Bounds on the spin states of a linear trimer of e_g ions with nine electrons

The cluster has six orbitals and nine electrons, with model parameters in eV:
- ions A and C: orbitals z² and x²−y² at ε = 0; U = 3, J = 0.7
- ion B: orbitals z² and x²−y² at ε = −1; U = 3, J = 0.7
Each atom has Σ εᵢnᵢ + U Σ nᵢ↑nᵢ↓, plus Kanamori's (U − 5J/2)nᵢnⱼ − 2J Sᵢ·Sⱼ + J(c†ᵢ↑c†ᵢ↓cⱼ↓cⱼ↑ + h.c.) for each pair of its orbitals. The hopping −t Σσ (c†ᵢσ cⱼσ + h.c.) has t = 1.4 for A(z²)–B(z²) and B(z²)–C(z²); t = 0.7 for A(x²−y²)–B(x²−y²) and B(x²−y²)–C(x²−y²).

E(S) is this finite model's lowest energy with total spin S, measured from 13.4 eV, the rounded minimum without hopping. Which spin is lowest, and how much of the Hilbert space does a proof need?

Bounds are rounded outwards (lower ones down, upper ones up). Unless stated otherwise, differences and percentages come from the printed numbers.

Write n(s) for an atom with n electrons and spin s. The atomic multiplets used below are
- A and C: 1(1/2) at 0; 2(1) at 0.9; 2(0) at 2.3 and 3.7; 3(1/2) at 5.5; 4(0) at 11
- B: 1(1/2) at −1; 2(1) at −1.1; 2(0) at 0.3 and 1.7; 3(1/2) at 2.5; 4(0) at 7

Sort the states of spin S into classes by the multiplet on each atom, merging classes that differ by a symmetry of the bond pattern. If a state's parts have lengths xₖ, then ⟨H⟩ ≥ Σ fₖxₖ² − 2Σ τₖₗxₖxₗ, where fₖ is class k's atomic energy and τₖₗ, for l < k, is the norm of the hopping between two classes. So this comparison matrix's lowest eigenvalue bounds E(S) from below. H also conserves the parity of the electron count in each of {A(z²), B(z²), C(z²)} and {A(x²−y²), B(x²−y²), C(x²−y²)}, so each parity sector can have its own matrix, and E(S) is at least the least of their bounds. Numerically a lowest state lies in (even, odd) for S = 1/2 and (odd, even) for S = 3/2. There the matrix has 12 classes for S = 1/2 and four classes for S = 3/2.

class | A B C | f | τ to earlier rows, S = 1/2 | τ to earlier rows, S = 3/2 | x² at the bound, S = 1/2 | true weight
1 | 3(1/2) 4(0) 2(1) | 0 | – | – | 0.118 | 0.191
2 | 3(1/2) 3(1/2) 3(1/2) | 0.1 | 1.64 to 1 | 2.10 to 1 | 0.427 | 0.397
3 | 4(0) 3(1/2) 2(1) | 1 | 1.40 to 1 | 0.700 to 1 | 0.066 | 0.109
4 | 3(1/2) 4(0) 2(0) | 1.4 | 1.92 to 2 | no such state | 0.077 | 0.051
5 | 4(0) 2(1) 3(1/2) | 2 | 1.85 to 2, 0.350 to 3 | 1.71 to 2, 1.40 to 3 | 0.103 | 0.092
6 | 4(0) 3(1/2) 2(0) | 2.4 | 1.40 to 4, 1.36 to 5 | no such state | 0.042 | 0.027
7 | 3(1/2) 4(0) 2(0) | 2.8 | 1.64 to 2 | no such state | 0.027 | 0.018
8 | 4(0) 2(0) 3(1/2) | 3.4 | 1.92 to 2, 1.36 to 3, 1.05 to 6 | no such state | 0.075 | 0.058
9 | 4(0) 3(1/2) 2(0) | 3.8 | 1.21 to 5, 0.700 to 7, 0.783 to 8 | no such state | 0.011 | 0.008
10 | 4(0) 4(0) 1(1/2) | 4.6 | 1.71 to 3, 1.11 to 6, 0.495 to 9 | no such state | 0.007 | 0.010
11 | 4(0) 2(0) 3(1/2) | 4.8 | 1.64 to 2, 1.21 to 3, 0.783 to 6, 0.350 to 9 | no such state | 0.034 | 0.027
12 | 4(0) 1(1/2) 4(0) | 7.6 | 2.42 to 5, 1.57 to 8, 0.700 to 11 | no such state | 0.013 | 0.012

With their entries unrounded, the matrices' lowest eigenvalues are at least −4.168 and −2.615. Next, keep all states below a cut in f. Alone they give an upper bound. Keeping their coupling to the rest, whose own block is replaced by floors from its comparison matrix, gives a lower bound. For S = 1/2 the cuts keep 20, 48 and 68 of 70 states. The last row is a verified diagonalization, and the others took 0.1 s in all.

method | E(1/2) | E(3/2)
classes by charge alone | ≥ −3.967 | ≥ −3.034
classes by multiplet | ≥ −4.511 | ≥ −3.034
classes by multiplet and parity | ≥ −4.168 | ≥ −2.615
cut at 1 eV | [−4.163, −1.802] | [−2.519, −2.050]
cut at 3 eV | [−3.305, −2.549] | [−2.518, −2.517]
cut at 6 eV | [−3.263, −3.149] | [−2.518, −2.517]
all states | [−3.2622, −3.2621] | [−2.5173, −2.5172]

For S = 1/2 the multiplet bound in the sector shown misses the last row's upper end by 0.9059 eV, or 28% of |E(1/2)|, which measures the gain from hopping. Making the true state's couplings between classes all negative accounts for 2% of the unrounded slack; that part is interference around loops of classes. Finer classes needn't help: for S = 1/2, splitting the charge classes by multiplet lowers the bound. The ground state is a doublet, and the quartet is 744.8 to 745.0 meV higher. Given its upper bound, the rows down to classes by charge alone already exclude the other spin shown.

With every hopping scaled, the bound by multiplet and parity and a numerical eigenvector give these brackets.

factor | E(1/2) | E(3/2) | width/|E(1/2)|
0.25 | [−0.627, −0.503] | [−0.531, −0.518] | 25%
0.5 | [−1.644, −1.287] | [−1.188, −1.150] | 28%
1.5 | [−6.917, −5.484] | [−4.101, −3.944] | 26%
2 | [−9.746, −7.809] | [−5.610, −5.395] | 25%